Which excitation classes a density-matrix bound needs: cis-hex-3-ene-1,5-diyne (C₆H₄), (6e, 6o)

The model geometry is planar C2v, with these bond lengths in Å: C1–C2, C5–C6 1.20; C2–C3, C4–C5 1.41; C3–C4 1.33; C1–H1, C6–H4 1.05; C3–H2, C4–H3 1.09. Angles: C2–C1–H1 180°, C1–C2–C3 180°, C4–C5–C6 180°, C5–C6–H4 180°, H2–C3–C4 121°, C2–C3–C4 124°. Dihedral: C2–C3–C4–C5 0°. H is the Coulomb Hamiltonian of 6 electrons in the 6 natural orbitals of a ¹A₁ CASSCF/cc-pVDZ solution, with 17 inner orbitals (9 a₁, 8 b₂) kept full. This finite model is defined by its integrals in double precision, and its lower bounds say nothing about the continuum.

Orbitals (C2v labels; main atomic weights):
1 (b₁): π(C–C); C2/C5 2p 43%, C3/C4 2p 29%
2 (a₂): π(C1–C2, C5–C6); C2/C5 2p 51%, C1/C6 2p 44%
3 (b₁): π(C3–C4); C3/C4 2p 66%, C1/C6 2p 28%
4 (a₂): π*(C3–C4); C3/C4 2p 61%, C1/C6 2p 30%
5 (b₁): π*(C1–C2, C5–C6); C2/C5 2p 51%, C1/C6 2p 45%
6 (a₂): π*(C–C); C2/C5 2p 41%, C3/C4 2p 34%

The determinant Φ with occupations |222000⟩ lies at −229.3976 hartree. E is H's lowest singlet eigenvalue, in millihartree (mEh) from there, and −E will be called the correlation energy. If operators are sorted by whether each index is filled or empty in Φ, which classes tighten the lower bound?

Energy bounds are rounded outwards (lower ones down, upper ones up). The gaps and percentages that follow come from the printed numbers.

⟨H⟩ is linear in the one- and two-electron density matrices (the moments), so its minimum under conditions that every state obeys is a lower bound, here certified in interval arithmetic. The minimizing moments are called the optimum. With annihilators a, occupations n = a†a and their total N, ⟨B†B⟩ ≥ 0 for any linear combination B of monomials aa (D), a†a† (Q) or a†a (G). For aaa (T1) or a†aa (T2), the three-electron terms cancel in ⟨B†B + BB†⟩ ≥ 0. The moments are spin-invariant, and obey the sum rules ⟨X(N − 6)⟩ = ⟨XS_z⟩ = 0 for X = 1 or a†a.

Full CI (92 ¹A₁ functions) gives a state Ψ with the leading weights |222000⟩ 0.898, |220200⟩ 0.029, |121101⟩ 0.013, |211110⟩ 0.012, |112011⟩ 0.0084, |112110⟩ 0.0063 and occupations 1.952, 1.942, 1.894, 0.114, 0.055, 0.042. Ψ proves E ≤ −75.3529 and is numerically exact, so a lower bound's gap to that is its own slack. DQG gives E ≥ −79.40 in 0.05 s, a gap of 4.0471 mEh, or 5.4% of the correlation energy.

Write o for an annihilator on the filled orbitals 1, 2 and 3, and v for one on the empty 4, 5 and 6. The column Φ has ⟨B†B⟩, or ⟨B†B + BB†⟩, in Φ for a monomial B on distinct spin orbitals. Moments are uncertified. Barring one class of monomials from the B of DQG gives:
class | monomials | Φ | E ≥ without it | factor on the gap
oo (D) | C(6,2) = 15 | 1 | −80.75 | ×1.33
ov (D) | 6×6 = 36 | 0 | −80.52 | ×1.28
vv (D) | C(6,2) = 15 | 0 | −80.92 | ×1.38
o†o† (Q) | C(6,2) = 15 | 0 | −80.00 | ×1.15
o†v† (Q) | 6×6 = 36 | 0 | −80.00 | ×1.15
v†v† (Q) | C(6,2) = 15 | 1 | −79.93 | ×1.13
o†o (G) | 6×6 = 36 | 0 | −119.7 | ×11.0
o†v (G) | 6×6 = 36 | 0 | −132.5 | ×14.1
v†o (G) | 6×6 = 36 | 1 | −127.9 | ×13.0
v†v (G) | 6×6 = 36 | 0 | −125.6 | ×12.4

Without vv, the optimum violates D, for example on orbitals 3 [π(C3–C4)], 4 [π*(C3–C4)] and 6 [π*(C–C)]. Take B₁ = a₃↓a₃↑, B₂ = a₄↓a₄↑ and B₃ = a₆↓a₆↑.
rounded mean of | Ψ | optimum
B₁†B₁ = n₃↑n₃↓ | 0.9309 | 0.9394
B₂†B₂ = n₄↑n₄↓ | 0.0383 | 0.0418
B₃†B₃ = n₆↑n₆↓ | 0.0053 | 0.0037
B₁†B₂ = a†₃↑a†₃↓a₄↓a₄↑ | −0.1682 | −0.1711
B₁†B₃ = a†₃↑a†₃↓a₆↓a₆↑ | −0.0371 | −0.0627
B₂†B₃ = a†₄↑a†₄↓a₆↓a₆↑ | 0.0104 | 0.0028
For B = B₁ + 3B₂ + 5B₃, the last column gives ⟨B†B⟩ = 0.9394 + 9×0.0418 + 25×0.0037 − 6×0.1711 − 10×0.0627 + 30×0.0028 = −0.1615, against 0.3399 in Ψ.

Without o†v†, the optimum violates Q, for example on orbitals 1 [π(C–C)], 2 [π(C1–C2, C5–C6)], 3 [π(C3–C4)] and 4 [π*(C3–C4)]. Take B₁ = a†₁↑a†₂↓, B₂ = a†₃↑a†₄↓ and B₃ = a†₃↓a†₄↑.
rounded mean of | Ψ | optimum
B₁†B₁ = (1−n₁↑)(1−n₂↓) = 1 − n₁↑ − n₂↓ + n₁↑n₂↓ | 0.0084 | 0.0156
B₂†B₂ = (1−n₃↑)(1−n₄↓) = 1 − n₃↑ − n₄↓ + n₃↑n₄↓ | 0.0111 | 0.0109
B₃†B₃ = (1−n₃↓)(1−n₄↑) = 1 − n₃↓ − n₄↑ + n₃↓n₄↑ | 0.0111 | 0.0109
B₁†B₂ = a₂↓a₁↑a†₃↑a†₄↓ = a†₃↑a†₄↓a₂↓a₁↑ | 0.0004 | 0.0077
B₁†B₃ = a₂↓a₁↑a†₃↓a†₄↑ = a†₃↓a†₄↑a₂↓a₁↑ | −0.0001 | −0.0077
B₂†B₃ = a₄↓a₃↑a†₃↓a†₄↑ = a†₃↓a†₄↑a₄↓a₃↑ | 0.0038 | 0.0065
For B = B₁ − B₂ + B₃, the last column gives ⟨B†B⟩ = 0.0156 + 0.0109 + 0.0109 − 2×0.0077 − 2×0.0077 − 2×0.0065 = −0.0064, against 0.0220 in Ψ.

Without o†v, the optimum violates G, for example on orbitals 1 [π(C–C)], 2 [π(C1–C2, C5–C6)], 3 [π(C3–C4)], 4 [π*(C3–C4)], 5 [π*(C1–C2, C5–C6)] and 6 [π*(C–C)]. Take B₁ = a†₄↑a₃↑, B₂ = a†₂↑a₅↑ and B₃ = a†₁↑a₆↑.
rounded mean of | Ψ | optimum
B₁†B₁ = n₃↑(1−n₄↑) = n₃↑ − n₃↑n₄↑ | 0.928 | 0.924
B₂†B₂ = (1−n₂↑)n₅↑ = n₅↑ − n₂↑n₅↑ | 0.013 | 0.045
B₃†B₃ = (1−n₁↑)n₆↑ = n₆↑ − n₁↑n₆↑ | 0.007 | 0.032
B₁†B₂ = a†₃↑a₄↑a†₂↑a₅↑ = −a†₂↑a†₃↑a₅↑a₄↑ | 0.028 | 0.206
B₁†B₃ = a†₃↑a₄↑a†₁↑a₆↑ = −a†₁↑a†₃↑a₆↑a₄↑ | 0.021 | 0.165
B₂†B₃ = a†₅↑a₂↑a†₁↑a₆↑ = −a†₁↑a†₅↑a₆↑a₂↑ | 0.008 | 0.003
For B = B₁ − 2B₂ − 2B₃, the last column gives ⟨B†B⟩ = 0.924 + 4×0.045 + 4×0.032 − 4×0.206 − 4×0.165 + 8×0.003 = −0.228, against 0.876 in Ψ.

Now add one three-index class to DQG. An eigenvalue is the least value of a condition's mean square over B with coefficients of norm 1, here at the DQG optimum (– if above −10⁻⁵).
class | monomials | Φ | eigenvalue | E ≥ | gap closed
ooo (T1) | C(6,3) = 20 | 1 | – | −79.40 | 0%
oov (T1) | C(6,2)×6 = 90 | 0 | −0.0052 | −77.58 | 45%
ovv (T1) | 6×C(6,2) = 90 | 0 | −0.0060 | −77.57 | 45%
vvv (T1) | C(6,3) = 20 | 1 | – | −79.40 | 0%
o†oo (T2) | 6×C(6,2) = 90 | 0 | −0.0019 | −79.36 | 1.0%
o†ov (T2) | 6×6×6 = 216 | 0 | −0.0084 | −77.85 | 38%
o†vv (T2) | 6×C(6,2) = 90 | 1 | – | −79.40 | 0%
v†oo (T2) | 6×C(6,2) = 90 | 1 | – | −79.40 | 0%
v†ov (T2) | 6×6×6 = 216 | 0 | −0.0074 | −77.68 | 42%
v†vv (T2) | 6×C(6,2) = 90 | 0 | −0.0032 | −79.35 | 1.2%

Within ovv, the DQG optimum violates T1, for example on orbitals 1 [π(C–C)], 2 [π(C1–C2, C5–C6)], 4 [π*(C3–C4)], 5 [π*(C1–C2, C5–C6)] and 6 [π*(C–C)]. Take B₁ = a₆↑a₄↑a₂↑ and B₂ = a₅↑a₄↑a₁↑ (braces are anticommutators).
rounded mean of | Ψ | DQG
{B₁†, B₁} = n₂↑n₄↑n₆↑ + (1−n₂↑)(1−n₄↑)(1−n₆↑) = 1 − n₂↑ − n₄↑ − n₆↑ + n₂↑n₄↑ + n₂↑n₆↑ + n₄↑n₆↑ | 0.0117 | 0.0084
{B₂†, B₂} = n₁↑n₄↑n₅↑ + (1−n₁↑)(1−n₄↑)(1−n₅↑) | 0.0068 | 0.0047
{B₁†, B₂} = [n₄↑ + (1−n₄↑)]a†₂↑a†₆↑a₅↑a₁↑ = a†₂↑a†₆↑a₅↑a₁↑ | −0.0077 | −0.0082
In the last column the cross term's size exceeds the Cauchy–Schwarz limit √(0.0084×0.0047) = 0.0063. For B = B₁ + B₂, ⟨B†B + BB†⟩ = 0.0084 + 0.0047 − 2×0.0082 = −0.0033, against 0.0031 in Ψ. Alone, this 2×2 block gives E ≥ −79.38, closing 0.5% of the gap.

Two classes in the same B also bring their cross terms. The best six of the 21 pairs within T1 or T2:
pair | their separate shares | E ≥ | gap closed
oov with ovv | 45% and 45% | −76.691 | 67%
o†ov with v†ov | 38% and 42% | −76.756 | 65%
o†ov with v†vv | 38% and 1.2% | −76.986 | 60%
o†oo with v†ov | 1.0% and 42% | −77.039 | 58%
ooo with ovv | 0% and 45% | −77.051 | 58%
o†vv with v†ov | 0% and 42% | −77.164 | 55%

Across oov and ovv, the DQG optimum violates T1, for example on orbitals 1 [π(C–C)], 2 [π(C1–C2, C5–C6)], 3 [π(C3–C4)], 4 [π*(C3–C4)], 5 [π*(C1–C2, C5–C6)] and 6 [π*(C–C)]. Take B₁ = a₆↑a₅↑a₃↑, B₂ = a₄↑a₃↑a₁↑, B₃ = a₅↑a₂↑a₁↑ and B₄ = a₅↑a₄↑a₁↑.
rounded mean of | Ψ | DQG
{B₁†, B₁} = n₃↑n₅↑n₆↑ + (1−n₃↑)(1−n₅↑)(1−n₆↑) = 1 − n₃↑ − n₅↑ − n₆↑ + n₃↑n₅↑ + n₃↑n₆↑ + n₅↑n₆↑ | 0.03481 | 0.03119
{B₂†, B₂} = n₁↑n₃↑n₄↑ + (1−n₁↑)(1−n₃↑)(1−n₄↑) | 0.00956 | 0.01081
{B₃†, B₃} = n₁↑n₂↑n₅↑ + (1−n₁↑)(1−n₂↑)(1−n₅↑) | 0.00698 | 0.00677
{B₄†, B₄} = n₁↑n₄↑n₅↑ + (1−n₁↑)(1−n₄↑)(1−n₅↑) | 0.00682 | 0.00470
{B₁†, B₂} = −[n₃↑ + (1−n₃↑)]a†₅↑a†₆↑a₄↑a₁↑ = −a†₅↑a†₆↑a₄↑a₁↑ | −0.00003 | 0.00028
{B₁†, B₃} = −[n₅↑ + (1−n₅↑)]a†₃↑a†₆↑a₂↑a₁↑ = −a†₃↑a†₆↑a₂↑a₁↑ | 0.00005 | −0.00042
{B₁†, B₄} = −[n₅↑ + (1−n₅↑)]a†₃↑a†₆↑a₄↑a₁↑ = −a†₃↑a†₆↑a₄↑a₁↑ | 0.01075 | 0.01032
{B₂†, B₃} = [n₁↑ + (1−n₁↑)]a†₃↑a†₄↑a₅↑a₂↑ = a†₃↑a†₄↑a₅↑a₂↑ | −0.00767 | −0.00806
{B₂†, B₄} = −[n₁↑n₄↑ − (1−n₁↑)(1−n₄↑)]a†₃↑a₅↑ = (1 − n₁↑ − n₄↑)a†₃↑a₅↑ | 0.00017 | 0.00161
{B₃†, B₄} = [n₁↑n₅↑ − (1−n₁↑)(1−n₅↑)]a†₂↑a₄↑ = −(1 − n₁↑ − n₅↑)a†₂↑a₄↑ | 0.00010 | 0.00057
For B = B₁ + 3B₂ + 3B₃ − 3B₄, the last column gives ⟨B†B + BB†⟩ = 0.03119 + 9×0.01081 + 9×0.00677 + 9×0.00470 + 6×0.00028 − 6×0.00042 − 6×0.01032 − 18×0.00806 − 18×0.00161 − 18×0.00057 = −0.01537, against 0.03775 in Ψ. Alone, this 4×4 block gains next to nothing.

Across o†ov and v†ov, the DQG optimum violates T2, for example on orbitals 1 [π(C–C)], 3 [π(C3–C4)], 4 [π*(C3–C4)], 5 [π*(C1–C2, C5–C6)] and 6 [π*(C–C)]. Take B₁ = a†₁↓a₆↑a₃↑, B₂ = a†₁↓a₄↑a₃↑, B₃ = a†₁↓a₄↑a₁↑ and B₄ = a†₅↓a₆↑a₃↑, with {B₃†, B₄} = 0.
rounded mean of | Ψ | DQG
{B₁†, B₁} = (1−n₁↓)n₃↑n₆↑ + n₁↓(1−n₃↑)(1−n₆↑) = n₁↓ − n₁↓n₃↑ − n₁↓n₆↑ + n₃↑n₆↑ | 0.04328 | 0.04063
{B₂†, B₂} = (1−n₁↓)n₃↑n₄↑ + n₁↓(1−n₃↑)(1−n₄↑) | 0.01358 | 0.01482
{B₃†, B₃} = n₁↑(1−n₁↓)n₄↑ + (1−n₁↑)n₁↓(1−n₄↑) | 0.01310 | 0.00976
{B₄†, B₄} = n₃↑(1−n₅↓)n₆↑ + (1−n₃↑)n₅↓(1−n₆↑) | 0.01081 | 0.00596
{B₁†, B₂} = [(1−n₁↓)n₃↑ − n₁↓(1−n₃↑)]a†₆↑a₄↑ = −(n₁↓ − n₃↑)a†₆↑a₄↑ | 0.00921 | 0.00750
{B₁†, B₃} = [(1−n₁↓) + n₁↓]a†₃↑a†₆↑a₄↑a₁↑ = a†₃↑a†₆↑a₄↑a₁↑ | −0.01075 | −0.01032
{B₁†, B₄} = −[n₃↑n₆↑ − (1−n₃↑)(1−n₆↑)]a†₅↓a₁↓ = (1 − n₃↑ − n₆↑)a†₅↓a₁↓ | 0.00003 | −0.00115
{B₂†, B₃} = [(1−n₁↓)n₄↑ − n₁↓(1−n₄↑)]a†₃↑a₁↑ = −(n₁↓ − n₄↑)a†₃↑a₁↑ | 0.00552 | 0.00790
{B₂†, B₄} = [n₃↑ + (1−n₃↑)]a†₄↑a†₅↓a₆↑a₁↓ = a†₄↑a†₅↓a₆↑a₁↓ | 0.00027 | 0.00055
For B = 3B₁ − 6B₂ + 8B₃ + B₄, the last column gives ⟨B†B + BB†⟩ = 9×0.04063 + 36×0.01482 + 64×0.00976 + 0.00596 − 36×0.00750 − 48×0.01032 − 6×0.00115 − 96×0.00790 − 12×0.00055 = −0.00747, against 0.34707 in Ψ. Alone, this 4×4 block gains next to nothing.

From the best pair, classes are added according to the eigenvalue that they expose at the last optimum.
added | eigenvalue | spin-adapted operators | E ≥ | gap over −E | DQG gap closed | seconds
oov, ovv | −0.0064 | 72 | −76.691 | 1.8% | 67% | 0.1
vvv | −0.0014 | 81 | −76.037 | 0.91% | 83% | 0.09
ooo | −0.00058 | 90 | −75.912 | 0.74% | 86% | 0.09
o†ov | −0.00016 | 171 | −75.904 | 0.73% | 86% | 0.1
v†oo | −0.00036 | 207 | −75.838 | 0.64% | 88% | 0.1
v†vv | −0.00025 | 243 | −75.759 | 0.54% | 90% | 0.2
v†ov | −0.00026 | 324 | −75.598 | 0.33% | 94% | 0.3
o†oo | −0.00014 | 360 | −75.5106 | 0.21% | 96% | 0.4
o†vv | −0.00009 | 396 | −75.3939 | 0.054% | 99% | 0.4

With 18% of the operators, oov and ovv bring 68% of what all of T1 and T2 bring.